Weighted Anderson clusters for a spin-½ Heisenberg strip with four sites, one square and one pendant spin per cell

Each cell n ∈ ℤ has spins aₙ, bₙ, cₙ and dₙ of length ½ (ħ = 1), and

H = Σₙ [aₙ·bₙ + aₙ·cₙ + aₙ·dₙ + cₙ·aₙ₊₁ + dₙ·aₙ₊₁].

Bound the ground-state energy per cell, e, by sharing each coupling among its copies in a finite cluster, equally and then optimally.

Gaps and percentage ranges come from the printed, rounded bounds, and the ranges are rounded outwards (lower ends down, upper ends up).

If the translates of K add up to H, then e is at least K's lowest level. All bounds are verified and rounded outwards. On the consecutive sites a₁, b₁, c₁, d₁, a₂ (written a₁…a₂), equal shares give

K = a₁·b₁ + a₁·c₁ + a₁·d₁ + c₁·a₂ + d₁·a₂.

The sectors of K begin at −2.202 for total spin ½ (5 multiplets), −0.991 for 3/2 (4) and 1.25 for 5/2 (1). The lowest is a root of 64λ³ + 208λ² + 140λ − 17. So e ≥ −2.202.

On c₁…c₃, equal shares give

K = (1/2) (a₂·b₂ + a₃·b₃ + a₂·c₂ + a₃·c₃ + c₁·a₂ + c₂·a₃ + d₁·a₂ + d₂·a₃) + a₂·d₂.

The sectors of K begin at −1.548 for total spin ½ (42 multiplets), −1.686 for 3/2 (48), −1.8083 for 5/2 (27), −0.656 for 7/2 (8) and 1.25 for 9/2 (1). So e ≥ −1.809.

The lowest multiplet has ⟨a₂·b₂⟩ = −0.30 and ⟨a₃·b₃⟩ = −0.40; ⟨a₂·c₂⟩ = −0.29 and ⟨a₃·c₃⟩ = −0.40; ⟨c₁·a₂⟩ = −0.30 and ⟨c₂·a₃⟩ = −0.37; ⟨d₁·a₂⟩ = −0.302 and ⟨d₂·a₃⟩ = −0.294. To first order, moving part of a positive coupling to a copy with a higher mean raises the level, though the joint optimum need not follow this for every copy. Optimizing and rounding gives

K = 0.95 a₂·b₂ + 0.05 a₃·b₃ + 0.95 a₂·c₂ + 0.05 a₃·c₃ + a₂·d₂ + 0.9 c₁·a₂ + 0.1 c₂·a₃ + 0.9 d₁·a₂ + 0.1 d₂·a₃.

The sectors of K begin at −1.697 for total spin ½, −1.722 for 3/2, −1.7463 for 5/2, −1.575 for 7/2 and 1.25 for 9/2. So e ≥ −1.747.

Matrix-product states of bond dimension χ give e ≤ −1.626 (χ = 2), −1.7134 (χ = 4) and −1.7135 (χ = 8 to 48). For 13 of the 32 clusters tried, picked by their results, the table has the lower bound with equal shares, that level's total spin, and the bound with optimized shares. A gap is the distance to −1.7135 as a fraction of |e| ≈ 1.7135.

cluster | spins | states | equal shares | total spin | gap | optimized | gap | time
a₁…a₂ | 5 | 32 | −2.202 | ½ | 29% | −2.202 | 29% | 0.02 s
c₁…d₂ | 6 | 64 | −1.75 | 2 | 2.1% | −1.75 | 2.1% | 0.02 s
b₁…d₂ | 7 | 128 | −1.75 | degenerate | 2.1% | −1.75 | 2.1% | 0.02 s
a₁…d₂ | 8 | 256 | −1.858 | 2 | 8.4% | −1.750 | 2.1% | 0.08 s
c₁…c₃ | 9 | 512 | −1.809 | 5/2 | 5.6% | −1.747 | 2.0% | 0.1 s
a₁…b₃ | 10 | 1024 | −1.888 | 2 | 10% | −1.749 | 2.1% | 0.3 s
b₁…c₃ | 10 | 1024 | −1.809 | degenerate | 5.6% | −1.747 | 2.0% | 0.2 s
c₁…d₃ | 10 | 1024 | −1.733 | 3 | 1.1% | −1.731 | 1.0% | 0.2 s
d₁…a₄ | 10 | 1024 | −1.883 | 2 | 9.9% | −1.746 | 1.9% | 0.3 s
c₁…a₄ | 11 | 2048 | −1.819 | 5/2 | 6.2% | −1.731 | 1.0% | 0.5 s
a₁…d₃ | 12 | 4096 | −1.798 | 3 | 4.9% | −1.730 | 0.96% | 0.6 s
c₁…c₄ | 13 | 8192 | −1.766 | 7/2 | 3.1% | −1.729 | 0.90% | 1 s
c₁…d₄ | 14 | 16384 | −1.727 | 4 | 0.79% | −1.7228 | 0.54% | 9 s

So −1.7228 ≤ e ≤ −1.7135. The lower bound comes from the row c₁…d₄, by a separate certificate that is not printed. The cluster a₁…b₃, which cuts c₀·a₁, d₀·a₁ on the left and a₃·c₃, a₃·d₃ on the right, leaves an optimized gap of 0.0355, which is 2.0 times the 0.0175 of c₁…d₃, which cuts a₁·c₁, a₁·d₁ on the left and c₃·a₄, d₃·a₄ on the right.

On c₁…d₄, the rounded shares below, listed from left to right, prove e ≥ −1.7229. This cluster's −1.7228 in the table above uses the shares before rounding. At the optimum, some state of the lowest level gives all copies of a term one mean. The means are uncertified.

term | copies' means at equal shares | new shares | common mean at the optimum | trial state
aₙ·bₙ | −0.36, −0.37, −0.36 | 0.23, 0.54, 0.23 | −0.363 | −0.368
aₙ·cₙ | −0.33, −0.34, −0.36 | 0.26, 0.54, 0.2 | −0.340 | −0.337
aₙ·dₙ | −0.33, −0.34, −0.36 | 0.26, 0.54, 0.2 | −0.340 | −0.337
cₙ·aₙ₊₁ | −0.36, −0.34, −0.33 | 0.2, 0.54, 0.26 | −0.340 | −0.337
dₙ·aₙ₊₁ | −0.36, −0.34, −0.33 | 0.2, 0.54, 0.26 | −0.340 | −0.337

The classical energy is −1.25, so fluctuations deepen it by 37.0 to 37.9%. Linear spin-wave theory gives −1.7019, above [−1.7228, −1.7135].

With coupling J on dₙ·aₙ₊₁, the cluster c₁…c₃ has these rounded best shares. The upper bounds use χ ≤ 16.

J | equal-share bound | shares of aₙ·bₙ | aₙ·cₙ | cₙ·aₙ₊₁ | dₙ·aₙ₊₁ | e ≥ | e ≤
0.25 | −1.635 | 1, 0 | 1, 0 | 1, 0 | 0.25, 0 | −1.544 | −1.511
0.5 | −1.682 | 1, 0 | 1, 0 | 1, 0 | 0.5, 0 | −1.600 | −1.567
1.5 | −1.980 | 0.9, 0.1 | 0.9, 0.1 | 0.9, 0.1 | 1.3, 0.2 | −1.939 | −1.903
2 | −2.194 | 0.9, 0.1 | 0.9, 0.1 | 0.9, 0.1 | 1.6, 0.4 | −2.168 | −2.132